A donor in a parabolic well

The confinement has ω_z = 0.5. In effective atomic units and without spin, H = ½p² + 0.125z² − 1/r. Enclose E, the lowest level with L_z = m = 2 and odd parity under z → −z, in the 3D continuum.

Bounds, including intermediate ones, are rounded outwards (lower ones down, upper ones up). Gaps and percentages come from the printed numbers.

Expanded, H = H₀ − 1/r with H₀ = ½p² + 0.125z². Its spectrum in the sector starts at E₀ = 1.5·0.5 = 0.75.

Dropping the harmonic terms leaves the Coulomb level n = 4, so E ≥ −1/32. Giving 0.13p² to the attraction puts its level n = 4 at −0.03125/0.26. Then H₀ − 0.13p² starts at 0.75·√0.74 ≥ 0.64517. Together, E ≥ 0.52497. From above, the trial function r³ e^(−λr) with nℓ = 4f has ⟨H⟩ = 0.5λ² − 0.25λ + 0.9375/λ², and λ = 1.2 gives E ≤ 1.07105.

To prove E ≥ ε, show that H − ε has no negative eigenvalue. For a share t of the kinetic energy, write H − ε = [t(p² + λ²)/2 − 1/r] + W. The bracket is diagonal in the Sturmians, which are Coulomb functions with the common exponent λ and ⟨1/r⟩ = 1. Its entries are tλn − 1, with n = radial nodes + ℓ + 1, so only the first few are negative. If W ≥ 0, then W ≥ WP(PWP)⁻¹PW for any projector P (Aronszajn), and with P on a few Sturmians that leaves a finite matrix. For one function φ, with w = ⟨s, Wφ⟩ on each Sturmian s, the determinant changes sign, so that one negative eigenvalue is lifted, if ⟨φ, Wφ⟩ + Σw²/(tλn − 1) < 0. Sturmians left out of a table have w = 0.

Take t = 0.16, λ = 1.3 and ε = 0.55. Then H₀ − 0.08p² starts at 0.75·√0.84 ≥ 0.68738. That is at least ε + tλ²/2 = 0.6852, so W ≥ 0. For the single Sturmian φ with nℓ = 4f,
  Wφ = [4.368/r − 1.395 + 0.125z²]φ.
The table has each operator's element between s and φ at λ = 1. By scaling, w is their sum with the weights −1.395/1.3 ≈ −1.0731 and 0.125/1.3³ ≈ 0.056896, plus 4.368 for s = φ.
s (nℓ) | overlap | z² | w | tλn − 1 | w²/(tλn − 1)
4f | 4 | 30 | 1.782 | −0.168 | −18.90
5f | −√2 | −45√2/2 | −0.2928 | 0.04 | 2.143
6f | 0 | 15 | 0.8534 | 0.248 | 2.937
6h | 0 | 12√5 | 1.527 | 0.248 | 9.402
7f | 0 | −√30/2 | −0.1558 | 0.456 | 0.05323
7h | 0 | −2√15 | −0.4407 | 0.456 | 0.4259
The last column and ⟨φ, Wφ⟩ = 1.782 add up to −2.2 < 0. That lifts the bracket's only negative entry, so E ≥ 0.55.

Now P takes all Sturmians with n ≤ N. The upper bound is Rayleigh–Ritz's in the same shells, with its own λ, and both are checked in interval arithmetic.
N | functions | λ | t | lower | upper | gap/binding | seconds, given λ
4 | 1 | 1.3 | 0.16 | 0.55 | 1.08 | 7.3 | 0.008
5 | 2 | 1.1 | 0.18 | 0.57 | 1.03 | 6.3 | 0.008
6 | 4 | 1.4 | 0.12 | 0.585 | 0.85 | 3.7 | 0.008
8 | 9 | 1.4 | 0.11 | 0.599 | 0.767 | 2.3 | 0.009
10 | 16 | 1.2 | 0.12 | 0.617 | 0.731 | 1.6 | 0.01
13 | 30 | 1.5 | 0.074 | 0.636 | 0.709 | 1.0 | 0.01
17 | 56 | 1.5 | 0.065 | 0.651 | 0.690 | 0.54 | 0.01
23 | 110 | 1.5 | 0.056 | 0.663 | 0.6807 | 0.24 | 0.02
31 | 210 | 2 | 0.032 | 0.6739 | 0.67803 | 0.057 | 0.06
43 | 420 | 2 | 0.03 | 0.67717 | 0.677533 | 0.0050 | 0.2
54 | 676 | 2.5 | 0.0207 | 0.677479 | 0.677506 | 3.7e-4 | 2
The binding energy obeys 0.072494 ≤ E₀ − E ≤ 0.072521, and relative gaps use its lower end. The earlier lower bounds fall short of the best upper one by 978% (free atom), 210% (shared kinetic energy) and 176% (one-function projection).

Keeping only the lowest angular momenta, at N = 31 and the same λ, with t searched afresh:
max ℓ | its weight in ψ at N = 54 (uncertified) | lower | upper
3 | 0.2705 | 0.54 | 1.02
5 | 0.2656 | 0.580 | 0.84
7 | 0.1892 | 0.604 | 0.762
9 | 0.1184 | 0.621 | 0.727
11 | 0.0694 | 0.633 | 0.708

The best Ritz function's moments (uncertified), with the first trial's in brackets, are ⟨1/r⟩ ≈ 0.135 (0.300), ⟨x² + y²⟩ ≈ 81.2 (10.4) and ⟨z²⟩ ≈ 2.98 (5.21).

Other levels, bounded the same way:
sector | level | lower | upper | level − E ≥ | ≤
m = 0, even in z | 1 | −0.411551 | −0.411550 | −1.089057 | −1.089029
m = 0, odd in z | 1 | 0.398166 | 0.398168 | −0.279340 | −0.279311
m = 1, even in z | 1 | 0.066330 | 0.066331 | −0.611176 | −0.611148

Varying a factor on the confining frequencies:
factor | E₀ | binding at least | at most
0.3 | 0.225 | 0.064561 | 0.064562
0.7 | 0.525 | 0.070505 | 0.070549
1 | 0.75 | 0.072494 | 0.072521
1.4 | 1.05 | 0.0739 | 0.0757